Frustrating spins 1/2 on an 11-site fragment of the triangular lattice

All 11 sites have spin s = 1/2. H = Σ J Sᵢ·Sⱼ over 18 bonds:
J = 2 on 2–3, 3–4, 3–5, 3–6, 6–9, 7–9, 8–9, 9–10
J = −1 on 1–4, 2–5, 4–6, 6–8, 7–10, 8–11
J = x on 4–7, 5–6, 5–8, 6–7
As x rises from 0, bound the first point x* at which the ground state's total spin changes.

Bounds are rounded outwards (lower ones down, upper ones up), and the intercepts and slopes of the states' lines are rounded up. Percentages come from the printed bounds.

Write H = A + xB. For x ≤ 0, Lieb–Mattis applies to the sublattices {1,2,4…8,10,11} and {3,9}, of spins 9×1/2 = 9/2 and 2×1/2 = 1, so S = 7/2. Let E be the lowest energy with S = 7/2, and F that of the other 5 sectors. Certified diagonalization (<0.1 s) gives, at x = 0:
S | multiplets | energy ≥ | slope ⟨B⟩ ≤
1/2 | 132 | −6.533 | −0.331
3/2 | 165 | −6.843 | 0.157
5/2 | 110 | −7.126 | 0.617
7/2 | 44 | −7.366 | 0.895
9/2 | 10 | −2.744 | 0.968
11/2 | 1 | 2.499 | 1.001

Split B into solvable pieces, with S(…) summing spins:
  S₅·S(6,8) ≥ −(1/2)×(1 + 1) = −1; likewise S₇·S(4,6)
So B ≥ −2×1 = −2. By Weyl, F ≥ −7.126 − 2x while E's state at x = 0 gives E ≤ −7.365 + 0.895x, so x* ≥ 0.239/2.895 ≥ 0.0825.

E and F are concave, so they lie above their chords and below their states' lines ⟨A⟩ + x⟨B⟩. The spin holds while one of E's lines is under F's chords, and has changed once one of F's lines is under E's chords. A coarse scan first finds the spin changed at x = 0.5, so start there.
x = 0.5: E ≥ −6.925 with line −7.358 + 0.869x, and F ≥ −6.97 (S = 5/2) with line −6.985 + 0.033x.
  −7.358 + 0.869x minus F's chord is −0.232 at 0 and 0.0465 at 0.5, so x* ≥ 0.5×0.232/0.2785 ≥ 0.416.
  −6.985 + 0.033x minus E's chord is 0.381 at 0 and −0.0435 at 0.5, so x* ≤ 0.5×0.381/0.4245 ≤ 0.449.
x = 0.43: E ≥ −6.986 with line −7.36 + 0.874x, and F ≥ −6.974 (S = 5/2) with line −7.014 + 0.096x.
  [0, 0.43] is safe: at worst, at 0.43, −6.984 < −6.974.
  −7.358 + 0.869x minus F's chord is −0.01033 at 0.43 and 0.0465 at 0.5, so x* ≥ 0.43 + 0.07×0.01033/0.05683 ≥ 0.4427.
  −7.014 + 0.096x minus E's chord is 0.01328 at 0.43 and −0.041 at 0.5, so x* ≤ 0.43 + 0.07×0.01328/0.05428 ≤ 0.4472.
x = 0.45: E ≥ −6.9681 with line −7.3604 + 0.872x, and F ≥ −6.9719 (S = 5/2) with line −7.0061 + 0.0764x.
  −7.3604 + 0.872x minus F's chord is −0.01144 at 0.43 and 0.0039 at 0.45, so x* ≥ 0.43 + 0.02×0.01144/0.01534 ≥ 0.4449.
  −7.0061 + 0.0764x minus E's chord is 0.012752 at 0.43 and −0.00362 at 0.45, so x* ≤ 0.43 + 0.02×0.012752/0.016372 ≤ 0.4456.

So 0.4449 ≤ x* ≤ 0.4456. The width is 0.16% of the lower end, and Weyl's bound reached 19% of that end. To first order in x, S = 1/2 would cross at (−6.533 + 7.366)/(0.895 + 0.331) ≈ 0.679. Classical spins start to cant near 0.422. Further diagonalization finds a ground state with S = 5/2 at x = 0.447 and 0.5; S = 3/2 at x = 1, 1.5, 2, 3, 5 and 10.